Moment hierarchy for the spin-1 Heisenberg model on a modulated checkerboard lattice, J = (1, 0.2, 0.3)

Spins 1 sit on an infinite checkerboard lattice with a periodic pattern of couplings. Its 2D cell has four sites (A1 to A4), and A3(1,0) is A3 shifted by (1,0) cells. Each cell's twelve bonds form three symmetry classes:
class 1, J₁ = 1: A1–A3(1,0), A1–A4, A2–A3, A2–A4(−1,0) (making squares)
class 2, J₂ = 0.2: A1–A3, A1–A4(0,1), A2–A3(0,−1), A2–A4 (making squares)
class 3, J₃ = 0.3: A1–A2, A1–A2(1,1), A3–A4, A3–A4(−1,1) (making chains)
H = Σ J Sᵢ·Sⱼ counts each bond once, with ħ = 1. Bound the ground-state energy per site, e.

Bounds and proved ranges are rounded outwards (lower ends down, upper ends up), and a tiny safety margin can shift even round values. Gaps and percentages come from the printed numbers.

Let c₁, c₂, c₃ be the means of ⟨S·S⟩ over each class. Then e = c₁ + 0.2 c₂ + 0.3 c₃. Squares give a first bound. Their four-spin terms cancel by S×S = iS, and an unbonded pair is given its extreme S·S.
Let S be A1's spin, and L₁ the sum over A3(1,0), A4, L₂ the sum over A3, A4(0,1) and L₃ the sum over A2, A2(1,1). For U = −3.2 S − L₁ − 0.1 L₂ − 0.23 L₃ + iS×(L₁ + 0.1 L₂ + 0.23 L₃) and V = 3.2 + S·(L₁ + 0.1 L₂ + 0.23 L₃),
  0 ≤ U†·U + V² = 30.72 + 16.2 S·L₁ + 1.89 S·L₂ + 4.2573 S·L₃ + 3L₁² + 0.6 L₁·L₂ + 1.38 L₁·L₃ + 0.03 L₂² + 0.138 L₂·L₃ + 0.1587 L₃².
On average S·L₁ = 2c₁, S·L₂ = 2c₂, S·L₃ = 2c₃, L₁² ≤ 6, L₁·L₂ ≤ 2 + 2c₃, L₁·L₃ ≤ 2 + 2c₂, L₂² ≤ 6, L₂·L₃ ≤ 2 + 2c₁ and L₃² ≤ 6, so 32.676 c₁ + 6.54 c₂ + 9.7146 c₃ ≥ −54.0882.
Multiplying by 0.0306 gives e ≥ −1.6551 + R, with the remainder R = 0.00012 c₁ − 0.00013 c₂ + 0.00274 c₃ (rounded away from zero). Since c₁ ≥ −2, c₂ ≤ 1 and c₃ ≥ −2, R ≥ −0.00585. So e ≥ −1.6610.

Any state bounds e from above. These repeat a unit along the given cell vectors, perhaps with commuting or disjoint gates on top, so that interval arithmetic can evaluate them on the infinite lattice.
optimized unit | repeated by | e ≤
eight unentangled spins | (1,1) (1,−1) | −1.1 + 10⁻⁶
eight spins with 24 commuting gates exp(−iθSᶻSᶻ), one a bond, in local axes | (1,1) (1,−1) | −1.3631
two 8-site clusters | (2,0) (0,2) | −1.5029
two 8-site clusters joined by four 3-site and two 2-site gates | (2,−2) (1,1) | −1.5035

The matrix ⟨P†Q⟩ over any list of operators is positive semidefinite in every state. A ground state averaged over symmetries keeps its energy, so entries can be equated under translations and 8 point operations, and many vanish or coincide by spin symmetries and time reversal. Optimizing over the remaining entries, or moments, is a semidefinite program, whose dual certificate is verified in interval arithmetic. The list is centred on A1, with 1 included, and reach is the sum of an operator's sites' distances from the centre, in bonds. For example, with A1, A4, A3 as sites 0 to 2, the matrix's real part, summed over components, includes
P \ Q | S₀ | S₁ | S₂ | iS₀×S₁ | iS₀×S₂
S₀ | 2 | c₁ | c₂ | −c₁ | −c₂
S₁ | c₁ | 2 | c₃ | c₁ | 0
S₂ | c₂ | c₃ | 2 | 0 | c₂
iS₀×S₁ | −c₁ | c₁ | 0 | 4 − c₁ − ⟨(S₀·S₁)²⟩ | 2c₃ − Re⟨(S₀·S₁)(S₀·S₂)⟩
iS₀×S₂ | −c₂ | 0 | c₂ | 2c₃ − Re⟨(S₀·S₁)(S₀·S₂)⟩ | 4 − c₂ − ⟨(S₀·S₂)²⟩

rung | operators added (how many) | moments | e ≥ | relative gap to −1.5035 | uncertified c₁, c₂, c₃ | seconds
1 | Sᵢ to reach 1 (7) | 9 | −2.2001 | 46% | −2.00, 2.00, −2.00 | <0.1
2 | Sᵢ to reach 3 (47) | 59 | −2.2001 | 46% | −2.00, 2.00, −2.00 | <0.1
3 | Sᵢ·Sⱼ on bonds to reach 4 (52) | 214 | −2.2001 | 46% | −2.00, 2.00, −2.00 | <0.1
4 | Sᵢ×Sⱼ on bonds to reach 3 (30) | 374 | −1.5260 | 1.5% | −1.47, 0.40, −0.46 | 0.2
5 | rank-2 SᵢSⱼ on bonds to reach 3 (30) | 374 | −1.5260 | 1.5% | −1.47, 0.40, −0.46 | 0.2
6 | products of spins two steps apart to reach 2 (75) | 960 | −1.5198 | 1.1% | −1.47, 0.33, −0.37 | 0.9
7 | three-spin products to reach 2 (60) | 1365 | −1.5187 | 1.0% | −1.47, 0.33, −0.37 | 2
8 | Sᵢ to reach 4 (79); Sᵢ·Sⱼ on bonds to reach 5 (86); Sᵢ×Sⱼ on bonds to reach 5 (86); rank-2 SᵢSⱼ on bonds to reach 5 (86); products of spins two steps apart to reach 3 (207) | 4366 | −1.5161 | 0.84% | −1.48, 0.29, −0.33 | 37
Rank 2 is the symmetric traceless part of the tensor product, and pairs two steps apart get all three products. Three-spin products live on connected triples, as Sᵢ(Sⱼ·Sₖ) and Sᵢ·(Sⱼ×Sₖ). The levels of a bond require −c₂ ≥ −1, but rungs 1, 2 and 3 have −2.00, −2.00 and −2.00. Rung 4 has −0.40.

Starting from rung 7's −1.5187, each group of operators is either dropped or extended by one shell, and the extensions' gains were used to choose rung 8:
operators | e ≥ if dropped | next reach (how many) | moments | e ≥ if extended
Sᵢ | −1.5285 | 4 (79) | 1948 | −1.5181
Sᵢ·Sⱼ on bonds | −1.5216 | 5 (86) | 1648 | −1.5186
Sᵢ×Sⱼ on bonds | −1.5338 | 4 (52) | 1717 | −1.5182
rank-2 SᵢSⱼ on bonds | −1.5187 | 4 (52) | 1717 | −1.5187
products of spins two steps apart | −1.5219 | 3 (207) | 2480 | −1.5176
three-spin products | −1.5198 | 3 (140) | 2760 | −1.5176
Dropping Sᵢ×Sⱼ on bonds costs most, 0.0151 or 99% of that rung's gap.

Rung 8 raises the −1.6610 worked out above to −1.5161, with a separate certificate that isn't printed. So −1.5161 ≤ e ≤ −1.5035, which is 0.4035 to 0.4161 below the unentangled state's −1.1. Minimizing and maximizing a mean under rung 7 and e ≤ −1.5035 bounds it too.
symmetry-averaged mean | rung 8, uncertified | best trial state | proved range
c₁ | −1.476 | −1.496 | −1.500 to −1.413
c₂ | 0.292 | 0.058 | −0.002 to 0.623
c₃ | −0.327 | −0.064 | −0.702 to −0.020
S·S on A1–A2(1,0) (2 steps) | 0.993 | not run | ≥ 0.936
S·S on A1–A2(0,1) (2 steps) | 0.170 | not run | −0.273 to 0.565
S·S on A1–A1(1,−1) (3 steps) | 0.177 | not run | −0.299 to 0.607
S·S on A1–A3(−1,0) (3 steps) | −0.217 | not run | not run
S·S on A1–A1(2,0) (4 steps) | 0.211 | not run | not run

At other values of J₃, rung 7 and a state with commuting gates, its repeating unit and angles chosen afresh for each row, give these bounds, beside the rung's uncertified means:
J₃ | e ≥ | e ≤ | relative gap | c₁ | c₂ | c₃ | S·S on A1–A2(1,0)
−0.3 | −1.7800 | −1.7008 | 4.7% | −1.35 | −0.91 | 0.83 | 0.99
−0.1 | −1.6251 | −1.5258 | 6.5% | −1.40 | −0.77 | 0.71 | 0.99
0.1 | −1.5153 | −1.3594 | 11% | −1.48 | −0.33 | 0.30 | 1.00
0.5 | −1.6530 | −1.5467 | 6.9% | −1.37 | 0.74 | −0.87 | 0.97
0.7 | −1.8466 | −1.7499 | 5.5% | −1.29 | 0.85 | −1.04 | 0.94
1.1 | −2.2985 | −2.1931 | 4.8% | −1.16 | 0.89 | −1.19 | 0.89